How much frustration a ferromagnet on a six-coordinated hexagonal net survives, J = (J₁, −0.5, −1)

Spins 1/2 sit on an infinite six-coordinated hexagonal net. Its 3D cell has six sites (A1 to A6), and A1(0,0,1) is A1 shifted by (0,0,1) cells. Each cell's 18 bonds form three symmetry classes:
class 1, J₁ > 0: A1–A1(0,0,1), A2–A2(0,0,1), A3–A3(0,0,1), A4–A4(0,0,1), A5–A5(0,0,1), A6–A6(0,0,1) (making chains)
class 2, J₂ = −0.5: A1–A2, A1–A4(0,0,1), A2–A4, A3–A5, A3–A6, A5–A6(0,0,1) (making chains)
class 3, J₃ = −1: A1–A3(1,0,1), A1–A5(0,−1,0), A2–A3, A2–A6(0,−1,1), A4–A5, A4–A6(1,0,0) (making chains)
H = Σ J Sᵢ·Sⱼ counts each bond once, with ħ = 1. Bound J₁*, the largest J₁ at which the fully polarized state is a ground state.

Bounds are rounded outwards (lower ones down, upper ones up), and a tiny safety margin can shift even round values. Gaps and percentages come from the printed bounds.

Let p₁, p₂, p₃ average the singlet projector Π = 1/4 − S·S by class. A cell's energy exceeds the polarized state's by −6J₁p₁ + 3p₂ + 6p₃. Three spins obey aΠ₁₂ + bΠ₂₃ ≥ Π₁₃/(1/a + 1/b) for a, b > 0, like conductances in series. The path A1–A4(0,0,1)–A2(0,0,1)–A1(0,0,1) spans a class-1 bond. Sharing each ferromagnetic coupling among that path's symmetry copies gives 1/6 to each of its three class-2 bonds. So J₁* ≥ 1/(3 × 6) = 1/18.

To test a magnon, tilt the spins by small angles proportional to u = −4, 4, 5, 5, 4, 4 on A1, A2, A3, A4, A5, A6, changing sign with each step along the second or third axis. A bond's Π is then proportional to (Δu)², and by class Σ(Δu)² is 4 × 8² + 2 × 10² = 456, 4 × 1² + 2 × 8² = 132 and 4 × 1² = 4. So J₁* ≤ (0.5 × 132 + 4)/456 = 35/228 < 0.154.

This optimized state lies below the polarized one for J₁ over its entry, by interval arithmetic.
state | J₁* ≤
one magnon, with Bloch phases (120°, 120°, 180°) per cell | 0.126
A search for compact bound states of two, three or four magnons found none that beats one magnon.

Spread the coefficients of −6J₁p₁ + 3p₂ + 6p₃ over a cluster to make an operator W, perhaps with added terms whose weights cancel over equivalent places. If W ≥ 0, then summing its symmetry copies shows that no state lies below the polarized one, so J₁* ≥ J₁. Here are five of 38 clusters tried with tuned weights, each the best trade-off of bound and simplicity in its size range, except II, picked as a weaker contrast:
I, a square with three of its 15 neighbours and one further site: A1, A2, A2(0,0,1), A1(0,0,1), A4(0,0,1), A5(0,−1,1), A6(0,−1,1), A3(0,−1,1)
II, a square with four of its 16 neighbours: A1, A2, A6(0,−1,1), A5(0,−1,0), A4, A3(0,−1,0), A4(0,0,1), A3(0,−1,1)
III, a square with five of its 15 neighbours and one further site: A1, A2, A2(0,0,1), A1(0,0,1), A4(0,0,1), A5(0,−1,1), A6(0,−1,1), A3(0,−1,1), A5(0,−1,0), A6(0,−1,2)
IV, a square with seven of its 15 neighbours and one further site: A1, A2, A2(0,0,1), A1(0,0,1), A4(0,0,1), A5(0,−1,1), A6(0,−1,1), A3(0,−1,1), A5(0,−1,0), A6(0,−1,2), A4, A4(0,0,2)
V, a hexagon with eight of its 20 neighbours: A1, A2, A3, A5, A5(0,0,1), A4(0,0,1), A4, A3(0,0,1), A2(0,0,1), A1(0,0,−1), A2(0,0,−1), A6(0,0,1), A1(0,0,1), A6(0,0,2)
The table has the best J₁ at which a search by Newton's method certified each, to 0.001, with the number of free weights in brackets.
cluster | sites | equal weights | tuned weights | added pair terms | added four-site terms | gap relative to 0.126 | seconds
I | 8 | 0.077 | 0.079 (2) | 0.081 (5) | 0.082 (13) | 35% | 0.8
II | 8 | 0.055 | 0.055 (1) | none free | none free | 56% | 0.7
III | 10 | 0.059 | 0.081 (1) | 0.085 (3) | none free | 33% | 0.9
IV | 12 | 0.061 | 0.084 (7) | 0.090 (19) | not run | 29% | 7
V | 14 | 0.061 | 0.084 (21) | 0.094 (69)* | not run | 25% | 78
A * after a bound marks a search that stopped early.

At J₁ = 0.084, number the sites of IV from 1 to 12 and share out these weights evenly:
Π, class 1, total −0.504: −0.21 over 1–4, 2–3; −0.084 over 5–11, 5–12; −0.21 over 6–9, 7–10
Π, class 2, total 3: 0.47 over 1–2, 3–4; 0.96 over 1–5, 3–5; 0.17 over 2–11, 4–12; 1.05 over 6–8, 7–8; 0.35 over 6–10, 7–9
Π, class 3, total 6: 2.51 over 1–9, 3–10; 3.49 over 2–7, 4–6
Interval Cholesky factorization proves W ≥ 0.000019 outside the polarized multiplet, where it vanishes, so J₁* ≥ 0.084.

The best lower bound is the table's entry for V with added pair terms, whose certificate isn't printed. So 0.094 ≤ J₁* ≤ 0.126. Cluster V closes 55% of the distance from 1/18 to 0.126. No state tried beats the single magnon's 0.126, but the bounds leave room for one.